An electron in a hexagonal nanocrystal with 19 facets

In nm, the crystal is cut out by z ≥ −2, x ≤ 3, x − z ≤ 4 and x + z ≤ 4, with their images under rotations by 60° about z. Bound the lowest eigenvalue λ of the continuum −∇² with hard walls, and the confinement energy 38.1λ/m meV for an effective mass of m = 0.1 electron masses.

Bounds are rounded outwards (lower ones down, upper ones up). Gaps, percentages and energies in meV come from the printed bounds.

facet | copies | corners | area | distance from (0, 0, 1/2) | copies×area/distance
z = −2 | 1 | (−2, −2√3/3, −2), (0, −4√3/3, −2), (2, −2√3/3, −2), (2, 2√3/3, −2), (0, 4√3/3, −2), (−2, 2√3/3, −2) | 8√3 | 5/2 | 16√3/5
x = 3 | 6 | (3, −√3, −1), (3, √3, −1), (3, √3, 1), (3, −√3, 1) | 4√3 | 3 | 8√3
x − z = 4 | 6 | (2, −2√3/3, −2), (2, 2√3/3, −2), (3, √3, −1), (3, −√3, −1) | 5√6/3 | 9√2/4 | 40√3/9
x + z = 4 | 6 | (3, −√3, 1), (3, √3, 1), (0, 0, 4) | 3√6 | 7√2/4 | 72√3/7

The volume is 20√3/3 + 24√3 + 15√3 + 21√3 = 200√3/3, and a ball of that volume has a lower level (Faber–Krahn), so λ ≥ 1.081. A trial state that is constant on scaled copies of the surface gives λ ≤ π²Σ(area/distance)/(3×volume) ≈ π²×44.912/(3×115.47), at most 1.280.

The section at height z has the area S = 32√3 + 16√3 z + 2√3 z² for −2 ≤ z ≤ −1, 18√3 for −1 ≤ z ≤ 1 and 32√3 − 16√3 z + 2√3 z² for 1 ≤ z ≤ 4. By Faber–Krahn in the plane it costs at least V = (2.4048255…)²π/S, so the lowest level of −f″ + Vf is a lower bound. With each slab's least V, integrate −f″ + Vf = 1.02f downwards from f(4) = 0:

down to z | largest S | V ≥ | −f′/f
3.6 | 0.5543 | 32.7 | 5.75
3.2 | 2.217 | 8.19 | 2.92
2.8 | 4.988 | 3.64 | 1.89
2.4 | 8.868 | 2.04 | 1.33
2 | 13.86 | 1.31 | 0.947
1.6 | 19.95 | 0.910 | 0.653
1.2 | 27.16 | 0.668 | 0.403
0.8 | 31.18 | 0.582 | 0.192
0.4 | 31.18 | 0.582 | 0.011
0 | 31.18 | 0.582 | −0.167
−0.4 | 31.18 | 0.582 | −0.372
−0.8 | 31.18 | 0.582 | −0.651
−1.2 | 31.18 | 0.582 | −1.13
−1.6 | 27.16 | 0.668 | −2.37
−2 | 19.95 | 0.910 | −52

With no node, λ ≥ 1.02. Among states even under x → −x and y → −y, Liu's Crouzeix–Raviart bound (11150 faces) puts the first two levels above 1.06 and 2.19. Given the second, Lehmann–Goerisch turns each Ritz upper bound into a lower one, here with polynomials on 68 tetrahedra:

degree | functions | lower | upper | gap/upper | time
2 | 80 | 1.118 | 1.180 | 5.3% | 20 ms
3 | 281 | 1.1487 | 1.1520 | 0.29% | 40 ms
4 | 680 | 1.15016 | 1.15087 | 0.062% | 80 ms
6 | 2344 | 1.15052 | 1.15063 | 0.0096% | 0.5 s

With 1.15052 ≤ λ ≤ 1.15063, the energy is 438.348 to 438.391 meV, of which Faber–Krahn proves 94% and the slices 89%. The lowest level that is odd under x → −x lies in [2.1886, 2.1918], by the same method, so it is 395.4 to 396.8 meV higher.